Ground-state bootstrap of a soft mode with three components

On the whole of ℝ³, with ħ = 1, H = ½(p_x² + p_y² + p_z²) + V and
  V = −0.25(x² + y² + z²) + 0.5(x² + y² + z²)² + xyz.
Bound the ground energy E₀ on both sides.

Bounds, including derived ones, are rounded outwards (lower ones down, upper ones up). Widths and growth factors come from the printed numbers, and keep two significant digits.

Expanded, V = 0.5x⁴ + x²y² + x²z² + 0.5y⁴ + y²z² + 0.5z⁴ + xyz − 0.25x² − 0.25y² − 0.25z². The ground state is invariant under (y, z) → (−y, −z), (x, z) → (−x, −z), (y, z) → (z, y) and (x, y) → (y, x). The partial derivatives of V are
  V_x = 2x³ + 2xy² + 2xz² + yz − 0.5x
  V_y = 2x²y + 2y³ + 2yz² + xz − 0.5y
  V_z = 2x²z + 2y²z + 2z³ + xy − 0.5z
Stationarity, ⟨[H, O]⟩ = 0, gives
  O = xp_x: ⟨p_x²⟩ = 2⟨x⁴⟩ + 2⟨x²y²⟩ + 2⟨x²z²⟩ + ⟨xyz⟩ − 0.5⟨x²⟩
So E₀ = ⟨ε⟩, with ε = 1.5x⁴ + 3x²y² + 3x²z² + 1.5y⁴ + 3y²z² + 1.5z⁴ + 2.5xyz − 0.5x² − 0.5y² − 0.5z².

Every state has ⟨O†O⟩ ≥ 0, and the ground state also has ⟨O†[H, O]⟩ ≥ 0, as O cannot lower its energy. For O = ∂_x + W, with a polynomial W, these are ⟨P⟩ ≥ 0 and ⟨N⟩ ≥ 0, where
  P = xV_x + W² − W_x, N = ½V_xx − 2WV_x + 0.5|∇W|², and likewise in the other variables.

From below:
  O = ∂_x + 1.3x + 0.3yz: P₁ = 2x⁴ + 2x²y² + 2x²z² + 0.09y²z² + 1.78xyz + 1.19x² − 1.3
  O = ∂_y + 1.3y + 0.3xz: P₂ = 2x²y² + 0.09x²z² + 2y⁴ + 2y²z² + 1.78xyz + 1.19y² − 1.3
  O = ∂_z + 1.3z + 0.3xy: P₃ = 0.09x²y² + 2x²z² + 2y²z² + 2z⁴ + 1.78xyz + 1.19z² − 1.3
  ε − 0.5P₁ − 0.5P₂ − 0.5P₃ = 0.5x⁴ + 0.955x²y² + 0.955x²z² + 0.5y⁴ + 0.955y²z² + 0.5z⁴ − 0.17xyz − 1.095x² − 1.095y² − 1.095z² + 1.95
This equals 1.28 + 0.015y²z² + Σ vᵀGv, where the positive pivots of G's Gaussian elimination show that it is a sum of squares:
  v = (z², y², x², 1), G = [0.5, 0.47, 0.4775, −0.5745; 0.47, 0.5, 0.4075, −0.5475; 0.4775, 0.4075, 0.5, −0.5475; −0.5745, −0.5475, −0.5475, 0.67], pivots ≈ 0.50, 0.058, 0.015, 0.0078
  v = (xy, z), G = [0.14, −0.085; −0.085, 0.054], pivots ≈ 0.14, 0.0024
Hence E₀ ≥ 1.28.

From above:
  O = ∂_x + 2.2x: N₄ = −8.8x⁴ − 8.8x²y² − 8.8x²z² − 4.4xyz + 5.2x² + y² + z² + 2.17
  O = ∂_y + 2.2y: N₅ = −8.8x²y² − 8.8y⁴ − 8.8y²z² − 4.4xyz + x² + 5.2y² + z² + 2.17
  O = ∂_z + 2.2z: N₆ = −8.8x²z² − 8.8y²z² − 8.8z⁴ − 4.4xyz + x² + y² + 5.2z² + 2.17
  −ε − 0.2N₄ − 0.2N₅ − 0.2N₆ = 0.26x⁴ + 0.52x²y² + 0.52x²z² + 0.26y⁴ + 0.52y²z² + 0.26z⁴ + 0.14xyz − 0.94x² − 0.94y² − 0.94z² − 1.302
This equals −2.24 + Σ vᵀGv:
  v = (y² + z², x², 1), G = [0.26, 0.237, −0.485; 0.237, 0.26, −0.47; −0.485, −0.47, 0.938], pivots ≈ 0.26, 0.044, 0.016
  v = (xz, y), G = [0.046, 0.035; 0.035, 0.03], pivots ≈ 0.046, 0.0034
  v = (xy, z), G = [0.046, 0.035; 0.035, 0.03], pivots ≈ 0.046, 0.0034
Hence E₀ ≤ 2.24.

Give weight 1 to x, y and z and weight 2 to each momentum. Both conditions, for all O up to a total weight, and stationarity, for products of two such O, form a semidefinite program in the moments. Its least and greatest ⟨H⟩ bound E₀, and its duals are checked exactly. The width between the bounds is relative to the zero-point energy, E₀ − min V ≈ 1.73.

constraints | free moments | lower | upper | width | seconds
⟨V⟩ with position moments only | 4 | −0.0694 | none | — | 0.02
weight 2, without ⟨O†[H, O]⟩ ≥ 0 | 4 | 1.33 | none | — | 0.03
weight 2 (13 operators) | 5 | 1.33 | 2.18 | 0.49 | 0.04
weight 3 (32 operators) | 11 | 1.6575 | 1.721 | 0.037 | 0.1
weight 4 (71 operators) | 20 | 1.661814 | 1.66276 | 5.5×10⁻⁴ | 0.2
weight 5 (140 operators) | 37 | 1.66183555 | 1.6618367 | 6.6×10⁻⁷ | 0.8
weight 6 (259 operators) | 60 | 1.66183559 | 1.66183560 | 5.8×10⁻⁹ | 4

Trial states give E₀ ≤ 1.679 (Hartree product) and E₀ ≤ 1.66183560 (24 oscillator states a variable). The bootstrap's upper bound passes the first at weight 4.

With constraints left out at weight 4, each bound's distance from the opposite end of the best interval, [1.66183559, 1.66183560], grows by the factor in brackets:

restriction | lower | upper
momenta appear in no product | 1.648 (×640) | 2.12 (×500)
no product of two momenta | 1.66162 (×10) | 1.6629 (×1.2)
no O above weight 2 mixes variables | 1.628 (×1600) | 1.82 (×170)
no O above weight 2 mixes three variables | 1.661807 (×1.3) | 1.6648 (×3.2)
⟨O†O⟩ only to weight 3 | 1.6593 (×120) | 1.680 (×20)

The same constraints bound other means. The further columns are uncertified.

mean of | certified at weight 4 | a loose optimum at weight 2, without ⟨O†[H, O]⟩ ≥ 0 | Hartree product state
x² | [0.32206, 0.32280] | 0.38 | 0.32
x²y² | [0.09654, 0.09712] | 0.15 | 0.10
x⁴ | [0.2882, 0.2894] | 0.15 | 0.28
p_x² | [0.79351, 0.79386] | 0.66 | 0.80

The covariance of x² and y² is in [−0.0077, −0.0066], so they are anticorrelated. O = x − 0.08yz − 0.06x³ − 0.05xy² − 0.05xz² has zero mean, ⟨O[H, O]⟩ ≤ 0.4201 and ⟨O²⟩ ≥ 0.273, so E₁ − E₀ ≤ 1.539 (diagonalization gives 1.533). The harmonic approximation min V + ½Σω, with min V ≈ −0.069 and ω ≈ 0.88, 0.88, 1.18, gives 1.401, which is provably too low.